The equation of state of the extended Hubbard model on a chain with triangles and four sites per cell

Spin-½ electrons move on an infinite one-dimensional lattice with sites A, B, C and D in each cell. Each cell's bonds, with the far end's cell offset in brackets, are of five types:
  α: A–B
  β: A–C, C–A(1)
  γ: A–D, D–A(1)
  δ: C–D
  ζ: D–D(1)
Coordination numbers are 5 for A and D, 1 for B, and 3 for C.

  H = Σ_bonds [−t T_ij + V n_i n_j] + Σ_sites U d_i,

with T_ij = Σ_σ (c†_iσ c_jσ + h.c.), n_i = n_i↑ + n_i↓ and d_i = n_i↑ n_i↓. Here t = 1, V = 3 and U = 4. Let e(n) be the ground-state energy per site at n electrons per site. What do bounds on it prove about the chemical potential, the charge gap at n = 1 and phase separation?

Bounds are rounded outwards (lower ones down, upper ones up), and the lines' intercepts down. Percentages come from the printed numbers.

Lower bounds come from Anderson's argument. In a symmetry-averaged state equivalent terms have equal means, so one cell of H − μ Σ n_i has the same mean as any cluster operator h with the same total coefficient for each type of term. That mean is at least the lowest level of h over all particle numbers, or the sum of these if several clusters share h. The coefficients are optimized on the sites C0 D0 A1 D1 (I) and A0 B0 C0 D0 (II), and then on A0 C0 D0 A1 B1 C1 D1 A2, there with T_ij and S_i·S_j allowed on further pairs (S_i the spin at i), in 6 s a point. Sites are named by position, so B1 is site B of cell 1. Upper bounds are from matrix-product states of bond dimension up to 56. The gap between the two is given relative to the energy that the upper bound gains over uncorrelated sites, filled at random so as to minimize just the on-site terms.

At n = 1, with sites numbered from 1 as listed, the coefficients on four sites, at μ = 6.64, round to
  h on I = −1.21 T_13 + 1.17 T_23 − 2.01 T_34 − 1.14 T_12 − T_24 + 3.51 d_3 + 3.94 d_1 + 3.56 d_2 + 0.45 d_4 + 4.89 n_1 n_3 + 3.51 n_2 n_3 + 2.06 n_3 n_4 + 3.01 n_1 n_2 + 3 n_2 n_4 − 5.39 n_3 − 6.58 n_1 − 6.18 n_2 − 0.63 n_4.
  h on II = −T_12 − 0.79 T_13 − 1.16 T_14 + 0.14 T_34 + 0.49 d_1 + 4 d_2 + 0.06 d_3 − 0.01 d_4 + 3 n_1 n_2 + 1.11 n_1 n_3 + 0.43 n_1 n_4 − 0.01 n_3 n_4 − 1.25 n_1 − 6.64 n_2 − 0.06 n_3 + 0.17 n_4.
With 0, 1, 2, … electrons the lowest levels are about 0.00, −7.71, −12.053, −12.064, −12.071, −6.49, 2.61, 19.47, 39.78 on I; 0.00, −6.83, −9.78, −9.870, −9.871, −9.865, −9.846, −1.68, 7.10 on II. The proved minima give e ≥ [−12.0712 − 9.8708 + 6.64 × 4]/4 ≥ 1.154. A separate certificate, not shown, has less rounded coefficients, and its own minima over all particle numbers give 1.158.

The table's other lower bounds, including all those on 8 sites, come from separate certificates that are not shown. Unless stated otherwise, what follows uses the better lower bound in each row. Each certificate holds at every density, as a line of slope μ below e(n).
n | lower bound, 4 sites | lower bound, 8 sites | upper bound | uncorrelated sites | gap | the better bound's line
1/4 | −0.908 | −0.716 | −0.615 | 0.328 | 11% | −0.716 − 0.002n
1/2 | −0.902 | −0.567 | −0.453 | 1.313 | 6.5% | −1.476 + 1.818n
3/4 | −0.141 | 0.226 | 0.323 | 2.953 | 3.7% | −2.819 + 4.06n
1 | 1.158 | 1.303 | 1.374 | 5.250 | 1.8% | −4.147 + 5.45n
5/4 | 3.299 | 3.430 | 3.725 | 9.203 | 5.4% | −17.94 + 17.096n
3/2 | 8.674 | 8.777 | 8.783 | 13.813 | 0.12% | −34.488 + 28.843n
7/4 | 16.279 | 16.335 | 16.345 | 19.078 | 0.37% | −40.507 + 32.481n
Exactly, e(0) = 0 and e(2) = 25.

Since e is convex, its slopes on either side of n lie between those of any chords to a lower and a higher density. The best chords give:
  n = 1/4: μ ≥ (−0.716 − 0)/0.25 ≥ −2.87 and μ ≤ (−0.453 + 0.716)/0.25 ≤ 1.06
  n = 1/2: μ ≥ (−0.567 + 0.615)/0.25 ≥ 0.19 and μ ≤ (0.323 + 0.567)/0.25 ≤ 3.56
  n = 3/4: μ ≥ (0.226 + 0.453)/0.25 ≥ 2.71 and μ ≤ (1.374 − 0.226)/0.25 ≤ 4.60
  n = 1: μ ≥ (1.303 − 0.323)/0.25 ≥ 3.92 and μ ≤ (3.725 − 1.303)/0.25 ≤ 9.69
  n = 5/4: μ ≥ (3.430 − 1.374)/0.25 ≥ 8.22 and μ ≤ (8.783 − 3.430)/0.25 ≤ 21.42
  n = 3/2: μ ≥ (8.777 − 3.725)/0.25 ≥ 20.20 and μ ≤ (16.345 − 8.777)/0.25 ≤ 30.28
  n = 7/4: μ ≥ (16.335 − 8.783)/0.25 ≥ 30.20 and μ ≤ (25 − 16.335)/0.25 ≤ 34.66
The charge gap at n = 1, the jump of the slope, is at most 9.69 − 3.92 = 5.77. Chords cannot show that it is positive.

If two densities coexist, e is linear between them. That rules out these pairs, and any that enclose them:
  0 and 1/2: mixed with weights 1/2 and 1/2, they have energy at least −0.284, but e(1/4) ≤ −0.615;
  1/4 and 3/4: mixed with weights 1/2 and 1/2, they have energy at least −0.245, but e(1/2) ≤ −0.453;
  1/2 and 1: mixed with weights 1/2 and 1/2, they have energy at least 0.368, but e(3/4) ≤ 0.323;
  3/4 and 5/4: mixed with weights 1/2 and 1/2, they have energy at least 1.828, but e(1) ≤ 1.374;
  1 and 3/2: mixed with weights 1/2 and 1/2, they have energy at least 5.040, but e(5/4) ≤ 3.725;
  5/4 and 7/4: mixed with weights 1/2 and 1/2, they have energy at least 9.882, but e(3/2) ≤ 8.783;
  3/2 and 2: mixed with weights 1/2 and 1/2, they have energy at least 16.888, but e(7/4) ≤ 16.345.

At a given μ the density minimizes e − μn. A line a + sn and a trial value Φ of e − μn then require a + (s − μ)n ≤ Φ.
  At μ = 6.5 the state with n = 1 reaches −5.126, so n ≥ (−5.126 + 2.819)/(4.06 − 6.5) ≥ 0.94 and n ≤ (−5.126 + 17.940)/(17.096 − 6.5) ≤ 1.21.
  At μ = 13 the state with n = 5/4 reaches −12.525, so n ≥ (−12.525 + 4.147)/(5.45 − 13) ≥ 1.10 and n ≤ (−12.525 + 17.940)/(17.096 − 13) ≤ 1.33.
  At μ = 19.5 the state with n = 5/4 reaches −20.650, so n ≥ (−20.650 + 4.147)/(5.45 − 19.5) ≥ 1.17 and n ≤ (−20.650 + 34.488)/(28.843 − 19.5) ≤ 1.49.
  At μ = 26 the state with n = 3/2 reaches −30.217, so n ≥ (−30.217 + 17.940)/(17.096 − 26) ≥ 1.37 and n ≤ (−30.217 + 34.488)/(28.843 − 26) ≤ 1.51.